Exactly solvable pieces for the spin-1/2 Heisenberg model on the J₁–J₂ pyrochlore lattice, J = (1, 1)

Spins 1/2 sit on the infinite J₁–J₂ pyrochlore lattice. Its 3D cell has four sites (A1 to A4), and A2(0,0,1) is A2 shifted by (0,0,1) cells. Each cell's 36 bonds form two symmetry classes:
class 1, J₁ = 1: A1–A2, A1–A2(0,0,1), A1–A3, A1–A3(1,0,0), A1–A4, A1–A4(0,1,0), A2–A3(1,0,0), A2–A3(0,0,−1), A2–A4(0,1,0), A2–A4(0,0,−1), A3–A4, A3–A4(−1,1,0) (first neighbours, making a connected net)
class 2, J₂ = 1: A1–A2(−1,0,0), A1–A2(0,−1,0), A1–A2(1,0,1), A1–A2(0,1,1), A1–A3(0,1,0), A1–A3(0,0,−1), A1–A3(1,−1,0), A1–A3(1,0,1), A1–A4(1,0,0), A1–A4(0,0,−1), A1–A4(−1,1,0), A1–A4(0,1,1), A2–A3, A2–A3(0,1,0), A2–A3(1,0,−1), A2–A3(1,−1,−1), A2–A4, A2–A4(1,0,0), A2–A4(0,1,−1), A2–A4(−1,1,−1), A3–A4(−1,0,0), A3–A4(0,1,0), A3–A4(−1,0,−1), A3–A4(0,1,1) (second neighbours, making a connected net)
H = Σ J Sᵢ·Sⱼ counts each bond once, with ħ = 1. Bound the ground-state energy per site, e.

Decimal bounds are rounded outwards (lower ones down, upper ones up). Gaps and percentages come from the printed numbers.

Let cₖ be the mean of ⟨S·S⟩ over class k. The classes have 3 and 6 bonds per site, so e = 3c₁ + 6c₂. An operator inequality on a small piece, averaged over its symmetry copies, constrains c₁ and c₂ in any state. Minimizing e under such constraints gives a lower bound. A piece's sites are numbered as listed, and a sum of spins shares its letter with its quantum number.

Single bonds allow −3/4 ≤ c₁, c₂ ≤ 1/4, so e ≥ −27/4, with the optimum c = (−3/4, −3/4).

Stars.
(a) On the 18-arm star {A1, A2, A3, A4, A2(−1,0,0), A2(0,−1,0), A2(0,0,1), A3(1,0,0), A3(0,1,0), A3(0,0,−1), A4(1,0,0), A4(0,1,0), A4(0,0,−1), A2(1,0,1), A2(0,1,1), A3(1,−1,0), A3(1,0,1), A4(−1,1,0), A4(0,1,1)}, K = S₂+…+S₁₉ and T = S₁+K give S₁·K = (1/2)T(T+1) − (1/2)K(K+1) − 3/8, with minimum −5 at (K, T) = (9, 17/2) (next −9/2 at (8, 15/2), then −4 at (7, 13/2)). Its six class-1 and twelve class-2 bonds give 6c₁ + 12c₂ ≥ −5, which the last optimum's −27/2 violates.
By (a), e = (1/2)(6c₁ + 12c₂) ≥ −5/2, now at c = (−1/4, −7/24).

Simplices.
(b) On the triangle {A1, A4, A2(−1,0,0)}, T = S₁+S₂+S₃ gives S₁·S₂ + S₁·S₃ + S₂·S₃ = (1/2)T(T+1) − 9/8, with minimum −3/4 at T = 1/2 (next 3/4 at 3/2). Its bonds 1–2 (class 1) and 1–3, 2–3 (class 2) give c₁ + 2c₂ ≥ −3/4, which the last optimum's −5/6 violates.
By (b), e = 3(c₁ + 2c₂) ≥ −9/4, now at c = (−1/4, −1/4).

Complete multipartite pieces.
(c) On the complete multipartite graph of 1 + 2 + 2 + 2 sites {A1, A2, A2(0,0,1), A3, A3(1,0,0), A4, A4(0,1,0)}, K = S₂+S₃, L = S₄+S₅, M = S₆+S₇ and T = S₁+K+L+M give S₁·K + S₁·L + S₁·M + K·L + K·M + L·M = (1/2)T(T+1) − (1/2)M(M+1) − (1/2)L(L+1) − (1/2)K(K+1) − 3/8, with minimum −3 at (K, L, M, T) = (1, 1, 1, 1/2) (next −2 at (0, 1, 1, 1/2)), up to swapping like groups of sites. Its twelve class-1 and six class-2 bonds give 12c₁ + 6c₂ ≥ −3, which the last optimum's −9/2 violates.
The new optimum also rests on a piece of an earlier kind.
(d) The triangle {A1, A2(−1,0,0), A3(0,0,−1)} has the levels of (b). Its three bonds of class 2 give 3c₂ ≥ −3/4, which the last optimum's −3/4 just meets.
By (d) and (c), e = (3/2)(3c₂) + (1/4)(12c₁ + 6c₂) ≥ −9/8 − 3/4 = −15/8, now at c = (−1/8, −1/4).

Pieces with weighted inner bonds.
(e) On the 8-site piece {A1, A2, A3(1,0,0), A4, A4(0,0,−1), A4(0,1,0), A3, A3(0,0,−1)}, K = S₁+S₂, L = S₄+S₅, M = S₃+L, N = S₇+S₈, P = S₆+N, Q = M+P and T = K+Q give 3K·Q + 2S₆·N + 2S₃·L + 6S₁·S₂ = (3/2)T(T+1) − (3/2)Q(Q+1) + P(P+1) − N(N+1) + M(M+1) − L(L+1) + (3/2)K(K+1) − 6, with minimum −17/2 at (K, L, M, N, P, Q, T) = (0, 1, 1/2, 1, 1/2, 0, 0), (0, 1, 1/2, 1, 1/2, 1, 1), (1, 1, 1/2, 1, 1/2, 1, 0), (1, 1, 1/2, 1, 3/2, 2, 1) and (1, 1, 3/2, 1, 3/2, 3, 2) (next −13/2), up to swapping like groups of sites. Its nine class-1 and eight class-2 bonds, counted with their weights, give 30c₁ + 20c₂ ≥ −17/2, which the last optimum's −35/4 violates.
By (d) and (e), e = (4/3)(3c₂) + (1/10)(30c₁ + 20c₂) ≥ −1 − 17/20 = −37/20, now at c = (−7/60, −1/4).

Trial states give upper bounds.
Point the spins in a plane, with A1 at 0°, A2 at 0°, A3 at 135°, A4 at 135°, and turn them by 90°, 90° and 0° per cell along the three axes. Then c₁ = (1/12)cos 0° + (1/6)cos 135° and c₂ = (1/12)cos 90° + (1/6)cos 135°, so e ≤ −0.8106.
Put A3 and A4 down and A1 and A2 up in every cell. Then 8 of 12 and 16 of 24 bonds are antiparallel, so c = (−1/12, −1/12) and e ≤ −3/4 = −0.75.
On each antiparallel bond, with i up and j down, now apply exp(−2iθ SˣᵢSʸⱼ), and write s = sin θ, u = cos θ. These gates commute, and a partner of spin S shortens a site's mean spin by u^(2S). Summing 2S over a site's partners gives m = 12. With g = uᵐ⁻¹, a gated bond's ⟨S·S⟩ is multiplied by gᵢgⱼ + s(gᵢ + gⱼ), and any other's by u^(2S) for each partner that its ends don't share:
  c₁ = (1/12)u⁸ − (1/6)u²² − (1/3)su¹¹
  c₂ = (1/12)u¹⁶ − (1/6)u²² − (1/3)su¹¹
At s = 0.12, c ≈ (−0.1004, −0.1048) and e ≤ −0.9300.

Each row keeps the pieces above it, except in the last column. Gaps run from the exact fractions above to the −0.9300 of the gated state, relative to its magnitude.
pieces added | inequalities kept for these pieces (the strongest for each left side) | e ≥ | gap | e ≥ from these and single bonds
single bonds | 4 | −6.7500 | 626% | −6.7500
stars | 4 | −2.5000 | 169% | −2.5000
simplices | 4 | −2.2500 | 142% | −2.2500
complete multipartite pieces | 15 | −1.8750 | 102% | −2.5000
pieces with weighted inner bonds | 175 | −1.8500 | 99% | −1.8630
The last column also rests on:
  4c₂ ≥ −2, from equal weights on the square {A1, A2, A3(0,1,0), A4(1,0,0)} (opposite corners first)
  3c₁ + 5c₂ ≥ −2, from equal weights on the square pyramid {A4, A1, A1(1,−1,0), A2(0,−1,0), A3(1,0,0)}
  4c₁ + 13c₂ ≥ −15/4, from weights 5 (1–2) and 2 (1–3, 1–4, 1–5, 2–3, 2–4, 2–5) on the 5-site piece {A1, A2(−1,0,0), A4, A3(0,0,−1), A4(−1,1,0)}
  for complete multipartite pieces, e = (1/4)(4c₂) + (3c₁ + 5c₂) ≥ −1/2 − 2 = −5/2
  for pieces with weighted inner bonds, e = (12/31)(4c₁ + 13c₂) + (3/62)(30c₁ + 20c₂) ≥ −45/31 − 51/124 = −231/124
Of the inequalities kept in all rows together, 190 aren't printed above, as no bound in the table needs them.

So −1.8500 ≤ e ≤ −0.9300. The gated state leaves slack 0.4356 in (d) and 3.3920 in (e). Multiplied by 4/3 and 1/10, that is 63% and 37% of the gap of 0.9200. With e ≤ −0.9300, single bonds and the lettered inequalities force −0.230 ≤ c₁ ≤ 0.190; −0.250 ≤ c₂ ≤ −0.040.